Stark shift of vinyl formate at 15 kV/cm

Treat vinyl formate (SMILES C=COC=O), with the dihedrals O–C–O–C near 0° and C–C–O–C near 180°, as a rigid rotor with principal axes a, b and c, ignoring nuclear spin and any torsion or inversion (whose tunnelling can average away a component of a real dipole). Its calculated dipole (B3LYP/def2-SVPD) is 1.33 D along the a axis and 1.11 D along the b axis. With no angular momentum about the field, a state is a function of the field's direction n = (x, y, z) in the frame (a, b, c). In GHz, with its rounded rotational constants, a coupling of 0.5034 per D·kV/cm and L = −i n×∇ on the unit sphere,

H = 20.9 L_x² + 3.14 L_y² + 2.73 L_z² − 10x − 8.4y.

Bound its lowest eigenvalue E, and how well 15 kV/cm orients the dipole. All claims are about this model, not about experiment.

Bounds, including derived ones and any figure marked "at least", are rounded outwards (lower ones down, upper ones up), and the field term's minimum is rounded down. Gaps and percentages come from the printed bounds.

The field term alone gives E ≥ −13.0599. To use the kinetic energy, take Barta's bound E ≥ min Hψ/ψ with ψ = exp(k·n). The linear part of this local energy is (5.87k_x − 10)x + (23.63k_y − 8.4)y, when k_z = 0, and the rest is −20.9(n×k)_x² − 3.14(n×k)_y² − 2.73(n×k)_z². Cancelling the linear part, with k ≈ (1.7, 0.355, 0), proves E ≥ −11.76. The better choice k = (0.9, 0.28, 0) has

Hψ/ψ ≈ −4.717x − 1.784y − 0.214x² + 1.376xy − 2.211y² − 4.182z².

Add 4.19(x² + y² + z² − 1), which is zero, and complete the squares:

3.976(x + 0.173y − 0.5932)² + 1.86(y − 0.2601)² + 0.00804z² − 5.715.

Done in exact fractions, this gives E ≥ −5.72.

From above, k = (1.16, 0.32, 0) has |⟨n⟩| = coth 2|k| − 1/(2|k|) = 0.600861, with |k| = 1.20333, and energy (0.600861/1.20333)(2.935·1.16² + 11.815·0.32² − 10·1.16 − 8.4·0.32). Hence E ≤ −4.558.

For a convergent ladder, keep the spherical harmonics up to J, and within the rest replace the field term by its minimum, about −13.0599. That lowers H and leaves only shell J + 1 coupled; higher shells lie above 2.73(J + 2)(J + 3) − 13.0599. At J = 0 the coupled levels solve E = −10²/[3(−7.19 − E)] − 8.4²/[3(10.57 − E)], the rest of shell 1 lies at 10.98, and the bound is the least of all these.

J | lower | Ritz (upper) | gap/|E| | time
0 | −11 | 0 | 239% | 5 ms
1 | −5.08 | −4.16 | 20% | 5 ms
2 | −4.605 | −4.586 | 0.41% | 6 ms
3 | −4.60005 | −4.59988 | 0.0037% | 6 ms
4 | −4.6000200 | −4.6000193 | 1.5×10⁻⁵% | 20 ms
5 | −4.6000200 | −4.6000199 | 2.2×10⁻⁶% | 8 ms

So the exponentials miss E by 24% from below and 0.91% from above, and the ladder passes them at J = 1 and J = 2. Second-order perturbation theory, −(10²/5.87 + 8.4²/23.63)/3 = −6.67, is too low by at least 2.0. Harmonic libration about the field, with quanta 8.444 and 16.55, gives half their sum less 13.0599, or −0.563, too high by at least 4.0. Taken alone, the dipole along a gives [−3.9175, −3.9174] and the dipole along b gives [−0.97262, −0.97261]; their sum is too low by at least 0.28.

E is concave in the field, and its slope against the relative field is −√(10² + 8.4²)⟨cos⟩, for the angle between dipole and field. At 14.85 and 15.15 kV/cm it is at least −4.52843 and −4.67188, against at most −4.60001 midway. So (−4.52843 + 4.60001)/0.01 ≤ √(10² + 8.4²)⟨cos⟩ ≤ (−4.60001 + 4.67188)/0.01, and for vinyl formate ⟨cos⟩ lies in [0.5480, 0.5504]. The last Ritz state has ⟨n⟩ = (0.581, 0.162, 0), uncertified, for a dipole along (0.766, 0.643, 0). The next eigenvalue of this H, 5.87 above E without a field, lies in [6.549124, 6.549125] by the last row's matrices, which is 11.1491 to 11.1492 above it.

Gaps and ratios use the printed bounds unless stated. Intermediate decimals and uncertified values are each rounded from full precision, but the libration estimate uses the printed ones. The comparisons with E use the table's best bounds, which are tighter than the worked exponentials'.